Bounds on ground-state correlations in the t–J–V model on the Lieb ladder at n = 3/5

Spin-½ electrons move on an infinite one-dimensional lattice with sites A, B, C, D and E in each cell, and the operators c are projected so that no site is doubly occupied. Each cell's bonds, with the far end's cell offset in brackets, are of two types:
  α: A–C, B–D, C–A(1), D–B(1)
  β: A–E, B–E
Coordination numbers are 3 for A and B, and 2 for C, D and E.

  H = Σ_bonds [−t T_ij + V n_i n_j + J(S_i·S_j − (1/4) n_i n_j)],

with T_ij = Σ_σ (c†_iσ c_jσ + h.c.), n_i = n_i↑ + n_i↓ and S_i the spin at i. Here t = 1, V = 2 and J = 0.2. There are n = 3/5 electrons per site, or 3 per cell, and e is the ground-state energy per site. What can be proved about ⟨S(A0)·S(C0)⟩ and ⟨n(E0)⟩ and about other local means, in any ground state averaged over the translations and point symmetries of H? Sites are named by position, so B1 is site B of cell 1.

Bounds and proved ranges are rounded outwards (lower ends down, upper ends up). Percentages and ratios come from the printed numbers.

Averaging also over spin rotations changes none of the means bounded here. The state's expectation values (moments) have the given density, and obey four more kinds of constraint. Minimizing and maximizing a mean over all symmetric moments that do so is a semidefinite program, whose dual certifies the range.

Positivity: ⟨O†O⟩ ≥ 0 for every O on one bond, and for all linear combinations of the following. Operators are taken from windows: those of radius 0 to 7, counted in bonds, around the site C0 hold 1, 3, 7, 11, 18, 22, 28 and 32 sites. The largest supplies c_i. That of radius 3 supplies S_i; n_i; c†_i c_j; c_i c_j; ñ_i c_j; S_i c_j; S_i S_j. Here a pair i, j is a bond; ñ_i = n_i − 2/3. Adjoints and all spin components are included. These involve 832 moments and give e ≥ −0.2947.

Energy: a ground state lies below every trial state. Uncorrelated sites, filled at random, have energy 0.8424. A Fermi sea with one fixed spin direction on each site (a net spin of 0.30 per site) gives e ≤ −0.2580. Matrix-product states of bond dimension 16, 40 and 100 give e ≤ −0.2683, −0.2698 and −0.2702. So the moments' energy is held below −0.2702.

Stationarity: ⟨[H, O]⟩ = 0 for every number-conserving O. A search among O of low degree gave 19 independent equations with no new moments, raising the bound to −0.2944. Examples follow. We write S_ij = ½ c†_i σ c_j + h.c. (σ being the Pauli matrices).
O = Σ_σ c†_iσ c_jσ − h.c., with i = E0, j = A0, gives after merging equivalent terms
  −2⟨n(A0)⟩ + 2⟨n(E0)⟩ − ⟨T(A0,B0)⟩ + 2⟨T(C0,E0)⟩ + 1.95⟨n(A0) T(B0,E0)⟩ + 0.5⟨n(E0) T(A0,B0)⟩ + 0.2⟨S(A0)·S(B0,E0)⟩ − 2⟨S(E0)·S(A0,B0)⟩ − ⟨n(A0) T(C0,E0)⟩ − 3.9⟨n(C0) T(A0,E0)⟩ + 4⟨S(A0)·S(C0,E0)⟩ − 0.4⟨S(C0)·S(A0,E0)⟩ = 0.
From the best trial state's unrounded means these terms are about −0.29, 1.81, −0.08, 0.01, 0.10, −0.0004, −0.002, 0.02, 0.003, −1.43, −0.17 and 0.03, which cancel to two decimals. Without stationarity, the moments found at the lowest and highest ⟨S(A0)·S(C0)⟩ make it −0.46 and −0.27.
O = Σ_σ c†_iσ c_jσ − h.c., with i = C1, j = A1, gives after merging equivalent terms
  −2⟨n(A1)⟩ + 2⟨n(C1)⟩ + ⟨T(C1,E1)⟩ − ⟨T(A1,A2)⟩ + ⟨T(C0,C1)⟩ − 0.5⟨n(A1) T(C1,E1)⟩ − 1.95⟨n(E1) T(A1,C1)⟩ + 2⟨S(A1)·S(C1,E1)⟩ − 0.2⟨S(E1)·S(A1,C1)⟩ + 1.95⟨n(A1) T(C1,A2)⟩ + 0.5⟨n(C1) T(A1,A2)⟩ + 0.2⟨S(A1)·S(C1,A2)⟩ − 2⟨S(C1)·S(A1,A2)⟩ − 1.95⟨n(C0) T(A1,C1)⟩ − 0.5⟨n(A1) T(C0,C1)⟩ − 0.2⟨S(C0)·S(A1,C1)⟩ + 2⟨S(A1)·S(C0,C1)⟩ = 0.
Without stationarity, the moments found at the lowest and highest ⟨S(A0)·S(C0)⟩ make it −0.22 and −0.15.

Stability: the state is a ground state of H − μN for some chemical potential μ, so ⟨O†[H − μN, O]⟩ ≥ 0. This is imposed for linear combinations of one-site operators from the window of radius 3. Since μ is unknown, they have to conserve N. For Hermitian O it is the sum rule ⟨[O, [H, O]]⟩ ≥ 0:
  O = n(A0) gives 2⟨T(A0,C0)⟩ + ⟨T(A0,E0)⟩ ≥ 0;
  O = Sᶻ(A0) gives 0.5⟨T(A0,C0)⟩ − (4/15)⟨S(A0)·S(C0)⟩ + 0.25⟨T(A0,E0)⟩ − (2/15)⟨S(A0)·S(E0)⟩ ≥ 0.

The table has the proved ranges as constraints are added, and then as some are weakened again.
constraints | ⟨S(A0)·S(C0)⟩ | ⟨n(E0)⟩ | seconds
single bonds and energy | −0.290 to 0.092 | 0.234 to 1.000 | <0.1
positivity and energy | −0.095 to 0.028 | 0.722 to 0.964 | 3
+ stationarity | −0.083 to 0.024 | 0.788 to 0.927 | 3
+ stability | −0.083 to 0.024 | 0.788 to 0.927 | 4
all four, with the mean-field ceiling −0.2580 | −0.093 to 0.028 | 0.763 to 0.936 | 3
no energy ceiling | −0.337 to 0.169 | 0.000 to 1.000 | 3
no energy ceiling and no stability | −0.340 to 0.178 | 0.000 to 1.000 | 3
For ⟨S(A0)·S(C0)⟩, stationarity narrows the range by 13%. With no ceiling it is 4.7 times as wide. For ⟨n(E0)⟩, stationarity narrows the range by 43%. With no ceiling it is 7.2 times as wide.

With all constraints, the proved ranges are these, beside uncertified values.
mean | bonds apart | proved range | best trial state | mean field
⟨n(E0)⟩ | 0 | 0.788 to 0.927 | 0.904 | 0.916
⟨n(A0)⟩ | 0 | 0.130 to 0.278 | 0.143 | 0.127
⟨n(C0)⟩ | 0 | 0.807 to 0.917 | 0.905 | 0.915
⟨T(A0,C0)⟩ | 1 | 0.360 to 0.495 | 0.393 | 0.377
⟨T(A0,E0)⟩ | 1 | 0.332 to 0.522 | 0.394 | 0.376
⟨T(C0,E0)⟩ | 2 | −0.114 to 0.192 | 0.006 | −0.075
⟨T(A0,A1)⟩ | 2 | −0.036 to 0.169 | 0.078 | 0.064
⟨S(A0)·S(C0)⟩ | 1 | −0.083 to 0.024 | −0.020 | 0.020
⟨S(A0)·S(E0)⟩ | 1 | −0.108 to 0.032 | −0.020 | 0.020
⟨S(C0)·S(E0)⟩ | 2 | −0.557 to 0.250 | −0.175 | 0.209
⟨S(A0)·S(A1)⟩ | 2 | −0.085 to 0.072 | −0.003 | 0.004
⟨S(C0)·S(C1)⟩ | 2 | −0.614 to 0.250 | −0.174 | 0.209
⟨S(A0)·S(B0)⟩ | 2 | −0.099 to 0.088 | −0.003 | 0.004
⟨n(A0) n(C0)⟩ | 1 | 0.076 to 0.148 | 0.088 | 0.081
⟨n(A0) n(E0)⟩ | 1 | 0.070 to 0.163 | 0.088 | 0.081
⟨n(A0) n(A1)⟩ | 2 | 0.002 to 0.123 | 0.024 | 0.015

The sign of the spin correlation is left open for ⟨S(A0)·S(C0)⟩, ⟨S(A0)·S(E0)⟩, ⟨S(C0)·S(E0)⟩, ⟨S(A0)·S(A1)⟩, ⟨S(C0)·S(C1)⟩ and ⟨S(A0)·S(B0)⟩. The ranges prove, for instance, ⟨n(E0)⟩ > ⟨n(A0)⟩ and ⟨n(C0)⟩ > ⟨n(A0)⟩. They exclude the mean-field value of ⟨n(A0)⟩. The energy itself is known to 2.2% of the 1.1126 gained over the uncorrelated sites: −0.2944 ≤ e ≤ −0.2702.